Whole electrons as constraints: hydroxyacetylene (HCCOH) as the C1–C2 bond stretches, (6e, 6o)

The model geometry is planar Cs, with these bond lengths in Å: C1–C2 1.21; C2–O 1.30; C1–H1 1.07; O–H2 0.98. Angles: C2–C1–H1 180°, C1–C2–O 180°, H2–O–C2 112°. From there C1–C2 is set to r = 1.21, 2.4, 3 and 3.9 Å, the pieces moving rigidly. At each point H is the Coulomb Hamiltonian of 6 electrons in the 6 active orbitals of a ¹A′ CASSCF/cc-pVDZ solution, with 8 inner orbitals (7 a′, 1 a″) kept full. This finite model is defined by its integrals in double precision, and its lower bounds say nothing about the continuum.

The active orbitals are rotated to diagonalize their Löwdin population on one side of the bond, A (C1 and H1), assigned to A if that exceeds ½, and made natural within each side. At 3.9 Å, A has orbitals 1, 2 and 3 of these (Cs labels):
1 (a′): on C1; C1 2s 70%, C1 2p 30%
2 (a′): C1 2p
3 (a″): C1 2pπ
4 (a′): on C2; C2 2s 74%, C2 2p 24%
5 (a′): C2 2p
6 (a″): C2 2pπ

E(r) is H's lowest singlet eigenvalue, in millihartree (mEh) from −151.780 hartree, and the stretching energy is E(3.9 Å) − E(1.21 Å). Do the density-matrix lower bounds share out fractions of an electron, and what does it buy to forbid that?

Energy bounds are rounded outwards (lower ones down, upper ones up). The gaps and percentages that follow come from the printed numbers.

⟨H⟩ is linear in the one- and two-electron density matrices (the moments), so its minimum under conditions that every state obeys is a lower bound, here certified in interval arithmetic. The minimizing moments are called the optimum. With annihilators a, occupations n = a†a and their total N, ⟨B†B⟩ ≥ 0 for any linear combination B of monomials aa (D), a†a† (Q) or a†a (G). For aaa (T1) or a†aa (T2), the three-electron terms cancel in ⟨B†B + BB†⟩ ≥ 0. The moments are spin-invariant, and obey the sum rules ⟨X(N − 6)⟩ = ⟨XS_z⟩ = 0 for X = 1 or a†a.

A count K, meaning a sum of occupations with integer coefficients, has integer eigenvalues, so ⟨(K − j)(K − j − 1)⟩ ≥ 0 for every whole j. This cut is linear in the moments. It says that if ⟨K⟩ has the fractional part f, then K's variance is at least f(1 − f), where G only asks for 0.

Full CI gives a numerically exact trial state Ψ, and a stretching energy of 272.922 mEh. Each lower bound below is followed by its gap to the trial energy, as a share of that. N_A counts the active electrons on A, and is listed by its mean and variance (rounded and uncertified).
r | E ≤ | N_A in Ψ | E ≥ by DQG | its N_A | E ≥ by DQG+T1+T2 | its N_A
1.21 Å | −0.016 | 3.138, 0.846 | −5.19 (1.9%) | 3.137, 0.820 | −0.669 (0.24%) | 3.138, 0.839
2.4 Å | 303.781 | 3.011, 0.028 | 293.15 (3.9%) | 3.030, 0.031 | 303.349 (0.16%) | 3.013, 0.029
3 Å | 279.170 | 3.001, 0.004 | 271.74 (2.7%) | 3.005, 0.004 | 279.115 (0.020%) | 3.002, 0.004
3.9 Å | 272.906 | 3.000, 0.000 | 266.00 (2.5%) | 3.000, 0.000 | 272.901 (0.0018%) | 3.000, 0.000
At 3.9 Å neither optimum clearly breaks the cut for N_A, but other counts can still be too sharp.

At 3.9 Å, Ψ has the leading weights |210210⟩ 0.945, |012210⟩ 0.033, |210012⟩ 0.021, |012012⟩ 0.00074 (digits are occupations), and the mean occupations 1.93, 1.00, 0.07, 1.96, 1.00, 0.04. The DQG optimum has 1.92, 1.00, 0.08, 1.93, 1.00, 0.07. A search over coefficients 0 and ±1 now adds, at first one at a time, cuts that are violated by over 0.001 (n with no arrow counts both spins). Each line describes the optimum under the cuts above it, only the first few are shown, and a sum marked ≈ was taken before rounding. From DQG, each line's cut is the best of up to six tried.

From DQG, where E ≥ 266.00:
K = n₄↓ + n₅↑ + n₆↓ − n₁↓ − n₃↓ has the mean 0.965 + 0.500 + 0.035 − 0.960 − 0.040 ≈ 0.500 and, from its terms' variances and covariances, the variance 0.034 + 0.250 + 0.034 + 0.039 + 0.039 + 2(−0.006 − 0.034 + 0.001 + 0.000 − 0.006 − 0.005 − 0.007 − 0.001 + 0.000 − 0.038) ≈ 0.206, below 0.500×0.500 = 0.250 (in Ψ, 0.500 and 0.250). Imposing ⟨K(K − 1)⟩ ≥ 0 gives E ≥ 269.30, with 48% of the gap closed.
K = n₁↑ + n₂↑ + n₅↑ − n₁↓ − n₅↓ has the mean 0.500 and the variance 0.227, below 0.500×0.500 = 0.250 (in Ψ, 0.500 and 0.250). Imposing ⟨K(K − 1)⟩ ≥ 0 gives E ≥ 270.58, with 66% of the gap closed so far.
K = n₁ + n₃↓ + n₄↑ + n₅ − n₂ has the mean 2.926 and the variance 0.035, below 0.926×0.074 = 0.069 (in Ψ, 2.944 and 0.055). Imposing ⟨(K − 2)(K − 3)⟩ ≥ 0 gives E ≥ 270.61, with 67% of the gap closed so far.
K = n₁↑ + n₂↓ + n₅↓ − n₁↓ − n₂↑ has the mean 0.500 and the variance 0.229, below 0.500×0.500 = 0.250 (in Ψ, 0.500 and 0.250). Imposing ⟨K(K − 1)⟩ ≥ 0 gives E ≥ 271.051, with 73% of the gap closed so far.
K = n₂↑ + n₄↑ − n₄↓ has the mean 0.500 and the variance 0.233, below 0.500×0.500 = 0.250 (in Ψ, 0.500 and 0.250). Imposing ⟨K(K − 1)⟩ ≥ 0 gives E ≥ 271.897, with 85% of the gap closed so far.

At 2.4 Å, the orbitals are 1 [on C1, a′], 2 [C1 2p, a′], 3 [C1 2pπ, a″], 4 [on C2, a′], 5 [C2 2p, a′] and 6 [C2 2pπ, a″], with the first 3 on A. Ψ has the leading weights |210210⟩ 0.904, |012210⟩ 0.041, |210012⟩ 0.025, |220200⟩ 0.016, and the mean occupations 1.91, 1.01, 0.09, 1.94, 0.99, 0.06. The DQG optimum has 1.88, 1.02, 0.13, 1.90, 0.97, 0.10.

From DQG, where E ≥ 293.15:
K = n₄↑ + n₆↑ − n₂↓ has the mean 0.950 + 0.049 − 0.509 ≈ 0.490 and, from its terms' variances and covariances, the variance 0.048 + 0.046 + 0.250 + 2(−0.042 − 0.010 − 0.010) ≈ 0.220, below 0.490×0.510 = 0.250 (in Ψ, 0.494 and 0.253). Imposing ⟨K(K − 1)⟩ ≥ 0 gives E ≥ 295.31, with 20% of the gap closed.
K = n₁↑ + n₅↑ − n₁↓ has the mean 0.487 and the variance 0.232, below 0.487×0.513 = 0.250 (in Ψ, 0.496 and 0.253). Imposing ⟨K(K − 1)⟩ ≥ 0 gives E ≥ 296.18, with 29% of the gap closed so far.
K = n₄↑ + n₅↓ + n₆↑ has the mean 1.4850 and the variance 0.2402, below 0.4850×0.5150 = 0.2498 (in Ψ, 1.4947 and 0.2513). Imposing ⟨(K − 1)(K − 2)⟩ ≥ 0 gives E ≥ 296.50, with 32% of the gap closed so far.
K = n₁↓ + n₂ + n₃ has the mean 2.0842 and the variance 0.0682, below 0.0842×0.9158 = 0.0771 (in Ψ, 2.0558 and 0.0713). Imposing ⟨(K − 2)(K − 3)⟩ ≥ 0 gives E ≥ 296.56, with 32% of the gap closed so far.
K = n₁↑ + n₂↓ + n₃↑ has the mean 1.5103 and the variance 0.2456, below 0.5103×0.4897 = 0.2499 (in Ψ, 1.5053 and 0.2513). Imposing ⟨(K − 1)(K − 2)⟩ ≥ 0 gives E ≥ 296.61, with 33% of the gap closed so far.

The lower bounds after up to 41 such cuts each (at most 12 a round), with the share of each gap that the cut for N_A alone closes, and that all of them close (– if the search found none violated by over 0.001 at the start, or there was no gap):
r | DQG and cuts | N_A alone | all cuts | DQG+T1+T2 and cuts | N_A alone | all cuts
1.21 Å | −5.19 (1.9%) | – | – | −0.669 (0.24%) | – | –
2.4 Å | 296.71 (2.6%) | – | 33% | 303.349 (0.16%) | – | –
3 Å | 277.445 (0.63%) | 0.3% (E ≥ 271.76) | 77% | 279.115 (0.020%) | – | –
3.9 Å | 272.319 (0.22%) | – | 92% | 272.901 (0.0018%) | – | –

At 3.9 Å, DQG with cuts (4.0 s, the whole search included) is still looser than DQG+T1+T2 without (0.7 s). In this orbital space the stretching energy is at least 266.00 − (−0.016) = 266.016 mEh by DQG, and at least 272.901 − (−0.016) = 272.917 by DQG+T1+T2.